Density-matrix bounds for H₂BNHNHBH₂ as the N1–N2 bond stretches, (6e, 6o)

The model geometry is planar C2h, with these bond lengths in Å: B1–N1, B2–N2 1.37; N1–N2 1.40; B1–H1, B2–H5 1.17; B1–H2, B2–H6 1.17; N1–H3, N2–H4 1.01. Angles: N2–N1–B1 126°, H3–N1–B1 124°, H1–B1–N1 118°, H2–B1–N1 119°. Dihedrals: B2–N2–N1–B1 180°, N2–N1–B1–H1 180°. From there N1–N2 is set to r = 1.2, 1.4, 1.7, 2, 2.4, 2.8 and 3.5 Å, the pieces moving rigidly. At each point H is the Coulomb Hamiltonian of 6 electrons in the 6 natural orbitals of a ¹Ag CASSCF/6-31G solution, with 12 inner orbitals (6 ag, 6 bu) kept full. This finite model is defined by its integrals in double precision, and its lower bounds say nothing about the continuum.

Orbitals at 1.4 Å (C2h labels; main atomic weights; outer means beyond the valence shells):
1 (au): π(N1–N2); N 2p 88%, B 2p 12%
2 (ag): σ(N1–N2); N 2p 85%, N 2s 13%
3 (bg): mixed π; N 2p 71%, B 2p 28%
4 (bg): π*(B–N, N–N); B 2p 58%, N 2p 27%, non-valence 15%
5 (bu): σ*(N1–N2); N 2p 74%, N 2s 23%
6 (au): partly outer N p

E(r) is H's lowest singlet eigenvalue, in millihartree (mEh) from −161.706 hartree. The correlation energy will mean its depth below the restricted Hartree–Fock solution of H that is reached from Φ, the closed-shell determinant of these orbitals with most weight in that state. How do the lower bounds hold up along this path, and do MP2 or coupled cluster fall below them?

Energy bounds are rounded outwards (lower ones down, upper ones up), and MP2, CCSD and CCSD(T) energies towards E. The bounds' gaps, and the percentages that follow, come from the printed numbers.

⟨H⟩ is linear in the one- and two-electron density matrices (the moments), so its minimum under conditions that every state obeys is a lower bound, here certified in interval arithmetic. The minimizing moments are called the optimum. With annihilators a, occupations n = a†a and their total N, ⟨B†B⟩ ≥ 0 for any linear combination B of monomials aa (D), a†a† (Q) or a†a (G). For aaa (T1) or a†aa (T2), the three-electron terms cancel in ⟨B†B + BB†⟩ ≥ 0. The moments are spin-invariant, and obey the sum rules ⟨X(N − 6)⟩ = ⟨XS_z⟩ = 0 for X = 1 or a†a.

Full CI gives the trial state Ψ (¹Ag), which is numerically exact, so the gaps below are the lower bounds' own slack.
r | natural occupations | weight of Φ | correlation energy | E ≤
1.2 Å | 1.99 1.98 1.96 0.04 0.02 0.01 | 0.96 | 62.0 | −10.958
1.4 Å | 1.98 1.97 1.97 0.03 0.03 0.02 | 0.96 | 70.6 | −70.442
1.7 Å | 1.97 1.97 1.93 0.07 0.03 0.03 | 0.94 | 86.5 | −46.272
2 Å | 1.97 1.96 1.86 0.15 0.03 0.03 | 0.90 | 107 | 2.244
2.4 Å | 1.97 1.96 1.65 0.35 0.03 0.03 | 0.80 | 146 | 49.396
2.8 Å | 1.97 1.96 1.40 0.60 0.03 0.03 | 0.67 | 193 | 69.818
3.5 Å | 1.97 1.97 1.13 0.88 0.03 0.03 | 0.54 | 259 | 77.858

Lower bounds, with each gap as a share of the correlation energy:
r | DQ | DQG | DQG+T1 | DQG+T1+T2
1.2 Å | −165.7 (250%) | −15.51 (7.3%) | −11.792 (1.3%) | −11.073 (0.19%)
1.4 Å | −258.4 (266%) | −74.97 (6.4%) | −71.602 (1.6%) | −70.651 (0.30%)
1.7 Å | −330 (328%) | −51.60 (6.2%) | −48.30 (2.3%) | −46.634 (0.42%)
2 Å | −547 (513%) | −4.19 (6.0%) | −0.94 (3.0%) | 1.815 (0.40%)
2.4 Å | −721 (528%) | 42.17 (4.9%) | 45.97 (2.3%) | 49.059 (0.23%)
2.8 Å | −841 (472%) | 63.77 (3.1%) | 67.78 (1.1%) | 69.657 (0.083%)
3.5 Å | −995 (414%) | 74.28 (1.4%) | 77.332 (0.20%) | 77.838 (0.0077%)
mean seconds | 0.05 | 0.09 | 0.2 | 0.5

Next is the DQG optimum, uncertified. An eigenvalue is the least value of a condition's mean square over B with coefficients of norm 1 (– if above −10⁻⁵).
r | DQG gap | largest difference from Ψ's occupations | T1 eigenvalue | T2 eigenvalue | gap closed by T1
1.2 Å | 4.552 | 0.0037 | −0.0033 | −0.0045 | 82%
1.4 Å | 4.528 | 0.0030 | −0.0036 | −0.0050 | 74%
1.7 Å | 5.328 | 0.0056 | −0.0061 | −0.0084 | 62%
2 Å | 6.434 | 0.011 | −0.0065 | −0.011 | 51%
2.4 Å | 7.226 | 0.012 | −0.0073 | −0.015 | 53%
2.8 Å | 6.048 | 0.030 | −0.0099 | −0.013 | 66%
3.5 Å | 3.578 | 0.047 | −0.0069 | −0.010 | 85%

At 1.4 Å, Ψ has the leading weights |222000⟩ 0.958, |121101⟩ 0.011, |202020⟩ 0.0092 (digits are occupations of that point's natural orbitals, in order). The DQG optimum violates T1, for example on orbitals 1 [π(N1–N2)], 2 [σ(N1–N2)] and 5 [σ*(N1–N2)]. For B = a₅↑a₂↑a₁↑ (braces are anticommutators), {B†, B} = n₁↑n₂↑n₅↑ + (1−n₁↑)(1−n₂↑)(1−n₅↑) = 1 − n₁↑ − n₂↑ − n₅↑ + n₁↑n₂↑ + n₁↑n₅↑ + n₂↑n₅↑ has the mean 0.0004 in Ψ, but −0.0009 in that optimum. Alone, this inequality gives E ≥ −74.91, closing 1.3% of the gap.

That optimum also violates T2, for example on orbitals 2 [σ(N1–N2)], 4 [π*(B–N, N–N)] and 5 [σ*(N1–N2)]. For B = a†₄↓a₅↑a₂↑, {B†, B} = n₂↑(1−n₄↓)n₅↑ + (1−n₂↑)n₄↓(1−n₅↑) = n₄↓ − n₂↑n₄↓ + n₂↑n₅↑ − n₄↓n₅↑ has the mean 0.0006 in Ψ, but −0.0008 in that optimum. Alone, this inequality gives E ≥ −74.94, closing 0.7% of the gap.

At 2.4 Å, where the DQG gap is largest in mEh, Ψ has the leading weights |222000⟩ 0.798, |220200⟩ 0.163, |112011⟩ 0.011. The DQG optimum violates T2, for example on orbitals 4 [σ*(N1–N2)], 5 [π*(B–N, N–N)] and 6 [π*(B–N)]. Take B₁ = a†₆↓a₅↑a₄↑ and B₂ = a†₅↓a₆↑a₄↑.
rounded mean of | Ψ | DQG
{B₁†, B₁} = n₄↑n₅↑(1−n₆↓) + (1−n₄↑)(1−n₅↑)n₆↓ = n₆↓ + n₄↑n₅↑ − n₄↑n₆↓ − n₅↑n₆↓ | 0.007 | 0.003
{B₂†, B₂} = n₄↑(1−n₅↓)n₆↑ + (1−n₄↑)n₅↓(1−n₆↑) | 0.007 | 0.000
{B₁†, B₂} = −[n₄↑ + (1−n₄↑)]a†₅↑a†₅↓a₆↓a₆↑ = −a†₅↑a†₅↓a₆↓a₆↑ | −0.007 | −0.007
In the last column B₂ has a mean square of about zero, which by Cauchy–Schwarz leaves no room for such a cross term. For B = B₁ + B₂, ⟨B†B + BB†⟩ = 0.003 + 0.000 − 2×0.007 = −0.011, against 0.000 in Ψ. Alone, this 2×2 block gives E ≥ 42.41, closing 3.3% of the gap.

That optimum also violates T1, for example on orbitals 1 [π(B–N, N–N)], 2 [mixed π] and 5 [π*(B–N, N–N)]. Take B₁ = a₅↑a₂↓a₂↑ and B₂ = a₅↑a₁↓a₁↑.
rounded mean of | Ψ | DQG
{B₁†, B₁} = n₂↑n₂↓n₅↑ + (1−n₂↑)(1−n₂↓)(1−n₅↑) = 1 − n₂↑ − n₂↓ − n₅↑ + n₂↑n₂↓ + n₂↑n₅↑ + n₂↓n₅↑ | 0.0100 | 0.0063
{B₂†, B₂} = n₁↑n₁↓n₅↑ + (1−n₁↑)(1−n₁↓)(1−n₅↑) | 0.0072 | 0.0023
{B₁†, B₂} = [n₅↑ + (1−n₅↑)]a†₂↑a†₂↓a₁↓a₁↑ = a†₂↑a†₂↓a₁↓a₁↑ | 0.0070 | 0.0082
In the last column the cross term's size exceeds the Cauchy–Schwarz limit √(0.0063×0.0023) = 0.0038. For B = B₁ − B₂, ⟨B†B + BB†⟩ = 0.0063 + 0.0023 − 2×0.0082 = −0.0078, against 0.0032 in Ψ. Alone, this 2×2 block gives E ≥ 42.23, closing 0.8% of the gap.

At 3.5 Å, Ψ has the leading weights |222000⟩ 0.543, |220200⟩ 0.421, |112011⟩ 0.0080. The DQG optimum violates T2, for example on orbitals 4 [σ*(N1–N2)], 5 [π*(B–N)] and 6 [π*(B–N, N–N)]. Take B₁ = a†₆↓a₅↑a₄↑ and B₂ = a†₅↓a₆↑a₄↑.
rounded mean of | Ψ | DQG
{B₁†, B₁} = n₄↑n₅↑(1−n₆↓) + (1−n₄↑)(1−n₅↑)n₆↓ = n₆↓ + n₄↑n₅↑ − n₄↑n₆↓ − n₅↑n₆↓ | 0.0076 | 0.0091
{B₂†, B₂} = n₄↑(1−n₅↓)n₆↑ + (1−n₄↑)n₅↓(1−n₆↑) | 0.0076 | 0.0020
{B₁†, B₂} = −[n₄↑ + (1−n₄↑)]a†₅↑a†₅↓a₆↓a₆↑ = −a†₅↑a†₅↓a₆↓a₆↑ | −0.0073 | −0.0078
In the last column the cross term's size exceeds the Cauchy–Schwarz limit √(0.0091×0.0020) = 0.0043. For B = B₁ + B₂, ⟨B†B + BB†⟩ = 0.0091 + 0.0020 − 2×0.0078 = −0.0045, against 0.0006 in Ψ. Alone, this 2×2 block, the better of two tried, gives E ≥ 74.33, closing 1.4% of the gap.

MP2, CCSD (iterated from the CISD amplitudes) and CCSD(T) are floating-point values for the same H, on the restricted Hartree–Fock solution that Φ relaxes to. A value below a lower bound is marked with the first rung that shows it. Unmarked values lie above E.
r | HOMO–LUMO gap (hartree) | MP2 | CCSD | CCSD(T)
1.2 Å | 0.77 | 4.9 | −10.793 | −10.891
1.4 Å | 0.81 | −53.1 | −70.20 | −70.301
1.7 Å | 0.69 | −24.9 | −45.72 | −45.90
2 Å | 0.55 | 30.7 | 3.25 | 2.95
2.4 Å | 0.43 | 92.5 | 50.83 | 50.38
2.8 Å | 0.31 | 125.5 | 70.98 | 70.51
3.5 Å | 0.20 | 119.4 | 77.944 | 77.674 < DQG+T1+T2
CCSD(T) is below this H's exact energy at 3.5 Å, by at least 77.838 − 77.674 = 0.164 mEh (0.063% of the correlation energy).

One point's lower bound and another's upper bound enclose E(3.5 Å) − E(1.4 Å), which the trial energies put at 148.3.
conditions | at least | at most | width over that
DQG | 74.28 − (−70.442) = 144.722 | 77.858 − (−74.97) = 152.828 | 5.5%
DQG+T1 | 77.332 − (−70.442) = 147.774 | 77.858 − (−71.602) = 149.46 | 1.1%
DQG+T1+T2 | 77.838 − (−70.442) = 148.28 | 77.858 − (−70.651) = 148.509 | 0.15%
DQG proves that 1.4 Å is the lowest of these points in this orbital space, whereas DQ cannot rule out 1.2 Å, 1.7 Å, 2 Å, 2.4 Å, 2.8 Å or 3.5 Å.